Delsarte–Yudin and Cohn–Woo three-point bounds for 20 axes on ℝP⁴ with the frame potential (1 − r²)⁵

N = 20 undirected axes in ℝ⁵ act as classical particles. Two at an angle θ have the distance r = sin θ. The energy E sums (1 − r²)⁵ over all 190 pairs, and E₀ is its minimum.

Bounds are rounded outwards (lower ones down, upper ones up). The percentages that pairs and triples leave or close come from the printed bounds.

With t = cos²θ, a pair has f(t) = t⁵. The zonal polynomials of ℝP⁴ are P₁ = (5t − 1)/4, P₂ = (21t² − 14t + 1)/8, P₃ = (429t³ − 495t² + 135t − 5)/64, P₄ = (2431t⁴ − 4004t³ + 2002t² − 308t + 7)/128, … By the addition theorem, each structure factor S_k = 1 + (1/10) Σ_pairs P_k(t) is a sum of squares. For h = Σ c_k P_k,
E = 200 c₀ − 10 h(1) + Σ_pairs (f − h) + 10 Σ_(k≥1) c_k S_k,
so E₀ ≥ 200 c₀ − 10 h(1) if h ≤ f and c₁, c₂, … ≥ 0.

Where should h touch f? The uniform moments are ⟨t^j⟩ = 1/5, 3/35, 1/21, … If S₁ to S_m vanished, a particle's 19 partners would have Σ t^j = 20⟨t^j⟩ − 1 = 3, 5/7, −1/21, … up to j = m. Rule m, the Gauss or Radau quadrature for these sums, puts w partners at each root t of a polynomial. As f's derivatives are nonnegative, its Hermite interpolant there is an h ≤ f. Each has c_k ≥ 0, and proves E₀ ≥ 10 Σ w f. The last column is the rule's own 1 + Σ w P_(m+1)(t), which no real configuration can make negative. All entries are calculated from the unrounded t and w.
m | polynomial | t (w) | f(t) | lower bound | S_(m+1)
1 | 19t − 3 | 3/19 (19) | 9.814×10⁻⁵ | 0.0186 | −0.63
2 | t(21t − 5) | 0 (6.4), 5/21 (12.6) | 0, 0.0007652 | 0.0964 | 1.5
At m = 3, 21t² + 14t − 3 has a root outside (0, 1). Rule 2 has S₄ = 1.4, S₅ = 0.16, S₆ = 1.6, S₇ = 0.85, S₈ = 0.85, and nothing negative up to k = 14, so by duality those degrees add nothing.

For an explicit h of degree 2, round the nodes to 0, 0.25, 0.25 (doubled where h is tangent). Calculated unrounded and shown to 6 decimals, f's divided differences are
order 0: 0, 0.000977, 0.000977
order 1: 0.003906, 0.019531
order 2: 0.0625
h = 0.003906t + 0.0625t(t − 0.25)
= −0.011719t + 0.0625t²
= 0.003013 + 0.023958 P₁ + 0.02381 P₂.
Here f − h = t(t − 0.25)² f⁽³⁾(ξ)/6 ≥ 0, h(1) = 0.050781 and E₀ ≥ 0.094.

Could real particles follow rule 2? Call its shells A, B. The polynomials ℓ_a = Σ ℓ_ak P_k that are 1 on shell a and 0 on the others are 0.16 − 3.36 P₁, 0.84 + 3.36 P₁. Sums of their products would be uniform averages, so a pair in shell c, at t, would carry 20 Σ ℓ_ak ℓ_bk P_k(t)/n_k − ℓ_a(1)δ_bc − ℓ_b(1)δ_ac triangles with the other sides a and b, where n_k = 1, 14 counts harmonics. The table uses the unrounded t and ℓ.
ab on c | Gram determinant (best signs) | count
AA on A | 1 | 2.88
AB on A | 0.762 | 2.52
BB on A | 0.524 | 10.08
AA on B | 0.762 | 1.28
AB on B | 0.524 | 5.12
BB on B | 0.518 | 6.48
The counts aren't all integers.

For three distinct particles x, y, z let u = x·y, v = x·z, p = y·z − uv and q = (1 − u²)(1 − v²). The zonal polynomials of the azimuths about x become Q₀ = 1, Q₁ = p, Q₂ = (4p² − q)/3, Q₃ = 2p³ − pq, Q₄ = (16p⁴ − 12p²q + q²)/5, Q₅ = (16p⁵ − 16p³q + 3pq²)/3, … Averaged over triples, for i, j of the parity of k, M_k[i, j] = 18⟨u^i v^j Q_k⟩ + ⟨u^(i+j) (1 − u²)^k⟩ is positive semidefinite, by the same addition theorem, and the Gram determinant requires q ≥ p². A semidefinite program adds this up to total degree D, and interval arithmetic verifies its bound (D = 24 lost precision and is left out).
D | moments | nearest shells t (w) with w > 0.06, uncertified | lower bound | seconds
8 | 14 | 0 (6.4), 0.24 (12.6) | no gain | 0.1
12 | 33 | 0 (6.4), 0.24 (12.6) | no gain | 0.2
16 | 63 | 0 (6.4), 0.24 (12.6) | no gain | 0.7
20 | 107 | 0.0005 (0.5), 0.005 (6.2), 0.24 (12.3) | 0.0994 | 5.2

The best of 1000 numerical descents has, numerically, the same distances around every particle. Its pairs lie at t = 0 (×70), 1/4 (×120), where f = 0, 0.0009766. Its verified energy gives 0.0994 ≤ E₀ ≤ 0.1172. Pairs alone leave 18% of the upper bound. Triples close 0% of that at D = 8, 0% at D = 12, 0% at D = 16 and 14.4% at D = 20, leaving 15%.

At D = 20, S₁ to S₄ are 0, 0, 1.5, 1.4 in the relaxed optimum (where 0 means under 10⁻⁴) and 0, 0.094, 1.3, 1.6 in the trial. On the trial, the certificate's slack comes from M₂ (92%), M₈ (6%) and smaller terms (2%).